Testing the correlations of five spins 3/2

Let Cᵢⱼ = 4⟨Sᵢ·Sⱼ⟩, with ħ = 1. Does any state have these values?
  (a) C₁₂ = −4.6, C₁₃ = −4.6, C₁₄ = −14.1, C₁₅ = 3.1, C₂₃ = −3.4, C₂₄ = 1.6, C₂₅ = −11.1, C₃₄ = 0.1, C₃₅ = −6.1, C₄₅ = −10.1
  (b) C₁₂ = −5.7, C₁₃ = 1.3, C₁₄ = −3.8, C₁₅ = −8.3, C₂₃ = 1.3, C₂₄ = −7.8, C₂₅ = −2.3, C₃₄ = 1.8, C₃₅ = −5.9, C₄₅ = −2.3
  (c) C₁₂ = −1, C₁₃ = −4.7, C₁₄ = −3.7, C₁₅ = −6.4, C₂₃ = −1, C₂₄ = −11.4, C₂₅ = −5.1, C₃₄ = −4.7, C₃₅ = 3.4, C₄₅ = −1.9

(a) Each lies in a pair's range, [−15, 9]. The total spin S of a group fixes Σ Sᵢ·Sⱼ over its pairs at [S(S+1) − Σ s(s+1)]/2, and two groups with largest spins a ≥ b have a scalar product of at least −b(a + 1). So sums of C have floors, which the tables test on each group of sites.

For three sites, the sum over all pairs is at least 4·(3/4 − 3·(15/4))/2, at S = 1/2. The sum from each site in turn to the rest, such as C₁₂ + C₁₃, is at least 4·(−3/2)·4.
sites | all pairs ≥ −21 | each site with the rest ≥ −24
1 2 3 | −12.6 | −9.2, −8, −8
1 2 4 | −17.1 | −18.7, −3, −12.5
1 2 5 | −12.6 | −1.5, −15.7, −8
1 3 4 | −18.6 | −18.7, −4.5, −14
1 3 5 | −7.6 | −1.5, −10.7, −3
1 4 5 | −21.1 | −11, −24.2, −7
2 3 4 | −1.7 | −1.8, −3.3, 1.7
2 3 5 | −20.6 | −14.5, −9.5, −17.2
2 4 5 | −19.6 | −9.5, −8.5, −21.2
3 4 5 | −16.1 | −6, −10, −16.2

So no state has them: C₁₄ + C₄₅ = −14.1 − 10.1 = −24.2 is 0.83% beyond its floor, and is one of two sums in this table that fail.

(b) Each lies in a pair's range, [−15, 9].

sites | all pairs ≥ −21 | each site with the rest ≥ −24
1 2 3 | −3.1 | −4.4, −4.4, 2.6
1 2 4 | −17.3 | −9.5, −13.5, −11.6
1 2 5 | −16.3 | −14, −8, −10.6
1 3 4 | −0.7 | −2.5, 3.1, −2
1 3 5 | −12.9 | −7, −4.6, −14.2
1 4 5 | −14.4 | −12.1, −6.1, −10.6
2 3 4 | −4.7 | −6.5, 3.1, −6
2 3 5 | −6.9 | −1, −4.6, −8.2
2 4 5 | −12.4 | −10.1, −10.1, −4.6
3 4 5 | −6.4 | −4.1, −0.5, −8.2

For four sites, the sum over all pairs is at least 4·(0 − 4·(15/4))/2, at S = 0. The sum from each site in turn to the rest, such as C₁₂ + C₁₃ + C₁₄, is at least 4·(−3/2)·(11/2). The three ways of splitting them into two pairs give sums such as C₁₃ + C₁₄ + C₂₃ + C₂₄, of at least 4·(−3)·4.
sites | all pairs ≥ −30 | each site with the rest ≥ −33 | two against two ≥ −48
1 2 3 4 | −12.9 | −8.2, −12.2, 4.4, −9.8 | −9, −6.4, −10.4
1 2 3 5 | −19.6 | −12.7, −6.7, −3.3, −16.5 | −8, −18.6, −12.6
1 2 4 5 | −30.2 | −17.8, −15.8, −13.9, −12.9 | −22.2, −24.1, −14.1
1 3 4 5 | −17.2 | −10.8, −2.8, −4.3, −16.5 | −16.2, −7.5, −10.7
2 3 4 5 | −15.2 | −8.8, −2.8, −8.3, −10.5 | −14.2, −1.5, −14.7

So no state has them: C₁₂ + C₁₄ + C₁₅ + C₂₄ + C₂₅ + C₄₅ = −5.7 − 3.8 − 8.3 − 7.8 − 2.3 − 2.3 = −30.2 is 0.67% beyond its floor.

(c) Each lies in a pair's range, [−15, 9].

sites | all pairs ≥ −21 | each site with the rest ≥ −24
1 2 3 | −6.7 | −5.7, −2, −5.7
1 2 4 | −16.1 | −4.7, −12.4, −15.1
1 2 5 | −12.5 | −7.4, −6.1, −11.5
1 3 4 | −13.1 | −8.4, −9.4, −8.4
1 3 5 | −7.7 | −11.1, −1.3, −3
1 4 5 | −12 | −10.1, −5.6, −8.3
2 3 4 | −17.1 | −12.4, −5.7, −16.1
2 3 5 | −2.7 | −6.1, 2.4, −1.7
2 4 5 | −18.4 | −16.5, −13.3, −7
3 4 5 | −3.2 | −1.3, −6.6, 1.5

sites | all pairs ≥ −30 | each site with the rest ≥ −33 | two against two ≥ −48
1 2 3 4 | −26.5 | −9.4, −13.4, −10.4, −19.8 | −20.8, −10.4, −21.8
1 2 3 5 | −14.8 | −12.1, −7.1, −2.3, −8.1 | −17.2, −5, −7.4
1 2 4 5 | −29.5 | −11.1, −17.5, −17, −13.4 | −26.6, −20.7, −11.7
1 3 4 5 | −18 | −14.8, −6, −10.3, −4.9 | −11.4, −17.7, −6.9
2 3 4 5 | −20.7 | −17.5, −2.3, −18, −3.6 | −17.8, −12.7, −10.9

For five sites, the sum over all pairs is at least 4·(3/4 − 5·(15/4))/2, at S = 1/2. The sum from each site in turn to the rest, such as C₁₂ + C₁₃ + C₁₄ + C₁₅, is at least 4·(−3/2)·7.
sites | all pairs ≥ −36 | each site with the rest ≥ −42
1 2 3 4 5 | −36.5 | −15.8, −18.5, −7, −21.7, −10

So no state has them: C₁₂ + C₁₃ + C₁₄ + C₁₅ + C₂₃ + C₂₄ + C₂₅ + C₃₄ + C₃₅ + C₄₅ = −1 − 4.7 − 3.7 − 6.4 − 1 − 11.4 − 5.1 − 4.7 + 3.4 − 1.9 = −36.5 is 1.4% beyond its floor.